Rotating before bounding: the Majorana–Hubbard model on a graph of six sites and seven bonds

The γᵢ are Hermitian, with γᵢγⱼ + γⱼγᵢ = 2δᵢⱼ, and act on 8 states, of both fermion parities. A string is a Hermitian product such as iγ₁γ₂, and squares to 1. Enclose the lowest eigenvalue E₀ of
  (a) H = 3iγ₁γ₂ + 3iγ₁γ₃ + 3iγ₂γ₃ + 3iγ₂γ₄ + 3iγ₃γ₅ + 3iγ₄γ₅ + 3iγ₄γ₆ − 2γ₂γ₃γ₄γ₅
  (b) H = −2iγ₁γ₂ − iγ₁γ₃ − 2iγ₂γ₃ − 2iγ₂γ₄ − iγ₃γ₅ + 3iγ₄γ₅ − iγ₄γ₆ − 2γ₂γ₃γ₄γ₅

Bounds, including intermediate ones, are rounded outwards (lower ones down, upper ones up). Percentages come from the rounded numbers as printed.

(a) A sum Σ aP of mutually anticommuting strings squares to Σ a², so it is at least −√(Σ a²). Splitting the terms into such groups,
  3iγ₁γ₂ − 2γ₂γ₃γ₄γ₅ ≥ −√(9 + 4) = −√13
  3iγ₁γ₃ + 3iγ₂γ₃ + 3iγ₃γ₅ ≥ −√(9 + 9 + 9) = −3√3
  3iγ₂γ₄ + 3iγ₄γ₅ + 3iγ₄γ₆ ≥ −√(9 + 9 + 9) = −3√3
and E₀ ≥ −6√3 − √13 ≥ −13.9979.

A unitary U = exp(iθG/2) keeps the spectrum but changes this bound, so G and θ can be chosen to improve it. A string P that anticommutes with G becomes U†PU = cP + i·sPG, where c = cos θ and s = sin θ. G = iγ₃γ₄ with c = 0.6, s = 0.8 sends
  3iγ₁γ₃ → (9i/5)γ₁γ₃ − (12i/5)γ₁γ₄, 3iγ₂γ₃ → (9i/5)γ₂γ₃ − (12i/5)γ₂γ₄, 3iγ₂γ₄ → (9i/5)γ₂γ₄ + (12i/5)γ₂γ₃, 3iγ₃γ₅ → (9i/5)γ₃γ₅ − (12i/5)γ₄γ₅, 3iγ₄γ₅ → (9i/5)γ₄γ₅ + (12i/5)γ₃γ₅, 3iγ₄γ₆ → (9i/5)γ₄γ₆ + (12i/5)γ₃γ₆
and gives H′ = 3iγ₁γ₂ + (9i/5)γ₁γ₃ − (12i/5)γ₁γ₄ + (21i/5)γ₂γ₃ − (3i/5)γ₂γ₄ + (21i/5)γ₃γ₅ − (3i/5)γ₄γ₅ + (9i/5)γ₄γ₆ + (12i/5)γ₃γ₆ − 2γ₂γ₃γ₄γ₅.

Grouping again,
  3iγ₁γ₂ − (12i/5)γ₁γ₄ − 2γ₂γ₃γ₄γ₅ ≥ −4.332
  (9i/5)γ₁γ₃ + (21i/5)γ₂γ₃ + (21i/5)γ₃γ₅ + (12i/5)γ₃γ₆ ≥ −6.655
  −(3i/5)γ₂γ₄ − (3i/5)γ₄γ₅ + (9i/5)γ₄γ₆ ≥ −1.99
so E₀ ≥ −12.977.

For an upper bound, use the original H and start from the state with iγ₁γ₂ = iγ₃γ₅ = iγ₄γ₆ = −1. Apply U in turn for
  G = iγ₁γ₄, c₁ = 4/5, s₁ = −3/5
  G = iγ₁γ₅, c₂ = 12/13, s₂ = 5/13
  G = iγ₅γ₆, c₃ = 12/13, s₃ = −5/13
Only products of the fixed strings have nonzero means in the starting state, so ⟨iγ₁γ₂⟩ = −c₁c₂ = −48/65, ⟨iγ₁γ₃⟩ = −s₂ = −5/13, ⟨iγ₂γ₃⟩ = 0, ⟨iγ₂γ₄⟩ = s₁ = −3/5, ⟨iγ₃γ₅⟩ = −c₂c₃ = −144/169, ⟨iγ₄γ₅⟩ = c₁s₃ = −4/13, ⟨iγ₄γ₆⟩ = −c₁c₃ = −48/65, ⟨γ₂γ₃γ₄γ₅⟩ = −s₁c₂c₃ = 432/845. This gives ⟨H⟩ = 3·(−48/65) + 3·(−5/13) + 3·(−3/5) + 3·(−144/169) + 3·(−4/13) + 3·(−48/65) − 2·(432/845) ≤ −11.8863.

Hence −12.977 ≤ E₀ ≤ −11.8863, a gap of 9.2% of the trial energy's depth below the spectrum's mean (at 0). Numerically (uncertified) E₀ ≈ −12.0744, so the lower bound has 83% of the slack.

(b) Grouping the terms,
  −2iγ₁γ₂ − iγ₁γ₃ − 2γ₂γ₃γ₄γ₅ ≥ −√(4 + 1 + 4) = −3
  −2iγ₂γ₃ − iγ₃γ₅ ≥ −√(4 + 1) = −√5
  −2iγ₂γ₄ + 3iγ₄γ₅ − iγ₄γ₆ ≥ −√(4 + 9 + 1) = −√14
and E₀ ≥ −3 − √5 − √14 ≥ −8.9778.

G = iγ₁γ₃ with c = 0.6, s = 0.8 sends
  −2iγ₁γ₂ → −(6i/5)γ₁γ₂ − (8i/5)γ₂γ₃, −2iγ₂γ₃ → −(6i/5)γ₂γ₃ + (8i/5)γ₁γ₂, −iγ₃γ₅ → −(3i/5)γ₃γ₅ − (4i/5)γ₁γ₅, −2γ₂γ₃γ₄γ₅ → −1.2γ₂γ₃γ₄γ₅ + 1.6γ₁γ₂γ₄γ₅
and gives H′ = (2i/5)γ₁γ₂ − (14i/5)γ₂γ₃ − iγ₁γ₃ − 2iγ₂γ₄ − (3i/5)γ₃γ₅ − (4i/5)γ₁γ₅ + 3iγ₄γ₅ − iγ₄γ₆ − 1.2γ₂γ₃γ₄γ₅ + 1.6γ₁γ₂γ₄γ₅.

Grouping again,
  (2i/5)γ₁γ₂ − (4i/5)γ₁γ₅ − 1.2γ₂γ₃γ₄γ₅ ≥ −1.497
  −iγ₁γ₃ − (14i/5)γ₂γ₃ − (3i/5)γ₃γ₅ + 1.6γ₁γ₂γ₄γ₅ ≥ −3.43
  −2iγ₂γ₄ + 3iγ₄γ₅ − iγ₄γ₆ ≥ −3.742
so E₀ ≥ −8.669.

For an upper bound, use the original H and start from the uniform mixture with iγ₂γ₃ = 1, iγ₄γ₅ = −1. Apply U in turn for
  G = iγ₂γ₅, c₁ = 15/17, s₁ = −8/17
  G = γ₁γ₃γ₄γ₅, c₂ = 12/13, s₂ = 5/13
  G = γ₁γ₂γ₄γ₅, c₃ = 40/41, s₃ = −9/41
  G = iγ₅γ₆, c₄ = 40/41, s₄ = −9/41
Then ⟨iγ₁γ₂⟩ = s₂ = 5/13, ⟨iγ₁γ₃⟩ = −c₂s₃ = 108/533, ⟨iγ₂γ₃⟩ = c₁c₂c₃ = 7200/9061, ⟨iγ₂γ₄⟩ = −s₁c₂ = 96/221, ⟨iγ₃γ₅⟩ = −s₁c₃c₄ = 12800/28577, ⟨iγ₄γ₅⟩ = −c₁c₄ = −600/697, ⟨iγ₄γ₆⟩ = −c₁s₄ = 135/697, ⟨γ₂γ₃γ₄γ₅⟩ = c₂c₃c₄ = 19200/21853. This gives ⟨H⟩ = −2·(5/13) − 108/533 − 2·(7200/9061) − 2·(96/221) − 12800/28577 + 3·(−600/697) − 135/697 − 2·(19200/21853) ≤ −8.4111.

Hence −8.669 ≤ E₀ ≤ −8.4111, a gap of 3.1% of the trial energy's depth below the spectrum's mean (at 0). Numerically E₀ ≈ −8.5903, so the upper bound has 69% of the slack.